A ferromagnet with one antiferromagnetic bond on a graph of eight sites and twelve bonds

For spins ½, Dᵢⱼ = 1/4 − Sᵢ·Sⱼ projects a pair on its singlet. Up to which K is the polarized state, of energy 0, a ground state?
  (a) H = D₁₂ + D₁₃ + D₂₄ + D₂₅ + D₂₆ + D₃₄ + D₃₅ + D₅₇ + D₅₈ + D₆₇ + D₆₈ − K·D₃₆
  (b) H = D₁₂ + D₂₄ + 3D₂₅ + D₂₆ + D₃₄ + D₃₅ + 3D₃₆ + D₅₇ + 3D₅₈ + 3D₆₇ + D₆₈ − K·D₁₃
  (c) H = D₁₂ + D₂₄ + D₂₅ + D₂₆ + D₃₄ + D₃₅ + D₃₆ + D₅₇ + D₅₈ + D₆₇ + D₆₈ − K·D₁₃
  (d) H = 4D₁₂ + 4D₁₃ + 4D₂₄ + D₂₅ + D₂₆ + 4D₃₄ + D₃₅ + D₃₆ + 4D₅₈ + 4D₆₇ + 4D₆₈ − K·D₅₇

Bounds are rounded outwards (lower ones down, upper ones up).

(a) By the octopus inequality of Caputo, Liggett and Richthammer, a star of positive couplings obeys Σᵢ JᵢDₖᵢ ≥ Σ JᵢJⱼDᵢⱼ/ΣJ, summed over the pairs of its ends, just as a star of conductances equals a mesh. Remove sites 1, 4, 7, 8, 2 and 5 in turn:
  D₁₂ + D₁₃ ≥ (1/2)D₂₃
  D₂₄ + D₃₄ ≥ (1/2)D₂₃, making D₂₃
  D₅₇ + D₆₇ ≥ (1/2)D₅₆
  D₅₈ + D₆₈ ≥ (1/2)D₅₆, making D₅₆
  D₂₃ + D₂₅ + D₂₆ ≥ (1/3)D₃₅ + (1/3)D₃₆ + (1/3)D₅₆, making (4/3)D₃₅ and (4/3)D₅₆
  (4/3)D₃₅ + (4/3)D₅₆ ≥ (2/3)D₃₆, making D₃₆
So H ≥ (1 − K)D₃₆, whatever the number of flipped spins.

One flipped spin with amplitudes cᵢ has 2⟨ψ|Dᵢⱼ|ψ⟩ = (cᵢ − cⱼ)². Take the network's voltages, in reverse order: c₃ = 4, c₆ = 0,
  c₅ = (c₃ + c₆)/2 = 2
  c₂ = (c₅ + c₆ + c₃)/3 = 2
  c₈ = (c₅ + c₆)/2 = 1
  c₇ = (c₅ + c₆)/2 = 1
  c₄ = (c₂ + c₃)/2 = 3
  c₁ = (c₂ + c₃)/2 = 3
Then 2⟨ψ|H|ψ⟩ = 1² + 1² + 1² + 2² + 1² + 2² + 1² + 1² + 1² + 1² − 4²K = 16 − 16K. The threshold is exactly K = 1.

Subtracting the mean of c leaves this unchanged, and makes the squared norm 44 − 16²/8 = 12. At K = 2, then, the ground-state energy is at least 1 − 2 = −1 and at most (16 − 32)/(2·12) = −2/3 ≤ −0.6666. Numerically (uncertified) it is −0.795.

(b) Remove sites 4, 7, 8, 5, 6 and 2 in turn:
  D₂₄ + D₃₄ ≥ (1/2)D₂₃
  D₅₇ + 3D₆₇ ≥ (3/4)D₅₆
  3D₅₈ + D₆₈ ≥ (3/4)D₅₆, making (3/2)D₅₆
  3D₂₅ + D₃₅ + (3/2)D₅₆ ≥ (6/11)D₂₃ + (9/11)D₂₆ + (3/11)D₃₆, making (23/22)D₂₃, (20/11)D₂₆ and (36/11)D₃₆
  (20/11)D₂₆ + (36/11)D₃₆ ≥ (90/77)D₂₃, making (31/14)D₂₃
  D₁₂ + (31/14)D₂₃ ≥ (31/45)D₁₃
So H ≥ (31/45 − K)D₁₃.

The voltages are c₁ = 45, c₃ = 0,
  c₂ = (14c₁ + 31c₃)/45 = 14
  c₆ = (5c₂ + 9c₃)/14 = 5
  c₅ = (6c₂ + 2c₃ + 3c₆)/11 = 9
  c₈ = (3c₅ + c₆)/4 = 8
  c₇ = (c₅ + 3c₆)/4 = 6
  c₄ = (c₂ + c₃)/2 = 7
Then 2⟨ψ|H|ψ⟩ = 31² + 7² + 3·5² + 9² + 7² + 9² + 3·5² + 3² + 3·1² + 3·1² + 3² − 45²K = 1395 − 2025K. The threshold is exactly K = 31/45 ≈ 0.6889.

The squared norm becomes 2476 − 94²/8 = 2743/2. At K = 1, then, the ground-state energy is at least 31/45 − 1 = −14/45 ≥ −0.3112 and at most (1395 − 2025)/(2·(2743/2)) = −630/2743 ≤ −0.2296. Numerically it is −0.236.

(c) Remove sites 4, 7, 8, 5, 6 and 2 in turn:
  D₂₄ + D₃₄ ≥ (1/2)D₂₃
  D₅₇ + D₆₇ ≥ (1/2)D₅₆
  D₅₈ + D₆₈ ≥ (1/2)D₅₆, making D₅₆
  D₂₅ + D₃₅ + D₅₆ ≥ (1/3)D₂₃ + (1/3)D₂₆ + (1/3)D₃₆, making (5/6)D₂₃, (4/3)D₂₆ and (4/3)D₃₆
  (4/3)D₂₆ + (4/3)D₃₆ ≥ (2/3)D₂₃, making (3/2)D₂₃
  D₁₂ + (3/2)D₂₃ ≥ (3/5)D₁₃
So H ≥ (3/5 − K)D₁₃.

The voltages are c₁ = 5, c₃ = 0,
  c₂ = (2c₁ + 3c₃)/5 = 2
  c₆ = (c₂ + c₃)/2 = 1
  c₅ = (c₂ + c₃ + c₆)/3 = 1
  c₈ = (c₅ + c₆)/2 = 1
  c₇ = (c₅ + c₆)/2 = 1
  c₄ = (c₂ + c₃)/2 = 1
Then 2⟨ψ|H|ψ⟩ = 3² + 1² + 1² + 1² + 1² + 1² + 1² − 5²K = 15 − 25K. The threshold is exactly K = 3/5 = 0.6.

The squared norm becomes 34 − 12²/8 = 16. At K = 1, then, the ground-state energy is at least 3/5 − 1 = −2/5 = −0.4 and at most (15 − 25)/(2·16) = −5/16 = −0.3125. Numerically it is −0.328.

(d) Remove sites 1, 4, 8, 2, 3 and 6 in turn:
  4D₁₂ + 4D₁₃ ≥ 2D₂₃
  4D₂₄ + 4D₃₄ ≥ 2D₂₃, making 4D₂₃
  4D₅₈ + 4D₆₈ ≥ 2D₅₆
  4D₂₃ + D₂₅ + D₂₆ ≥ (2/3)D₃₅ + (2/3)D₃₆ + (1/6)D₅₆, making (5/3)D₃₅, (5/3)D₃₆ and (13/6)D₅₆
  (5/3)D₃₅ + (5/3)D₃₆ ≥ (5/6)D₅₆, making 3D₅₆
  3D₅₆ + 4D₆₇ ≥ (12/7)D₅₇
So H ≥ (12/7 − K)D₅₇.

The voltages are c₅ = 7, c₇ = 0,
  c₆ = (4c₇ + 3c₅)/7 = 3
  c₃ = (c₅ + c₆)/2 = 5
  c₂ = (c₅ + c₆ + 4c₃)/6 = 5
  c₈ = (c₅ + c₆)/2 = 5
  c₄ = (c₂ + c₃)/2 = 5
  c₁ = (c₂ + c₃)/2 = 5
Then 2⟨ψ|H|ψ⟩ = 2² + 2² + 2² + 2² + 4·2² + 4·3² + 4·2² − 7²K = 84 − 49K. The threshold is exactly K = 12/7 ≈ 1.7143.

The squared norm becomes 183 − 35²/8 = 239/8. At K = 2, then, the ground-state energy is at least 12/7 − 2 = −2/7 ≥ −0.2858 and at most (84 − 98)/(2·(239/8)) = −56/239 ≤ −0.2343. Numerically it is −0.240.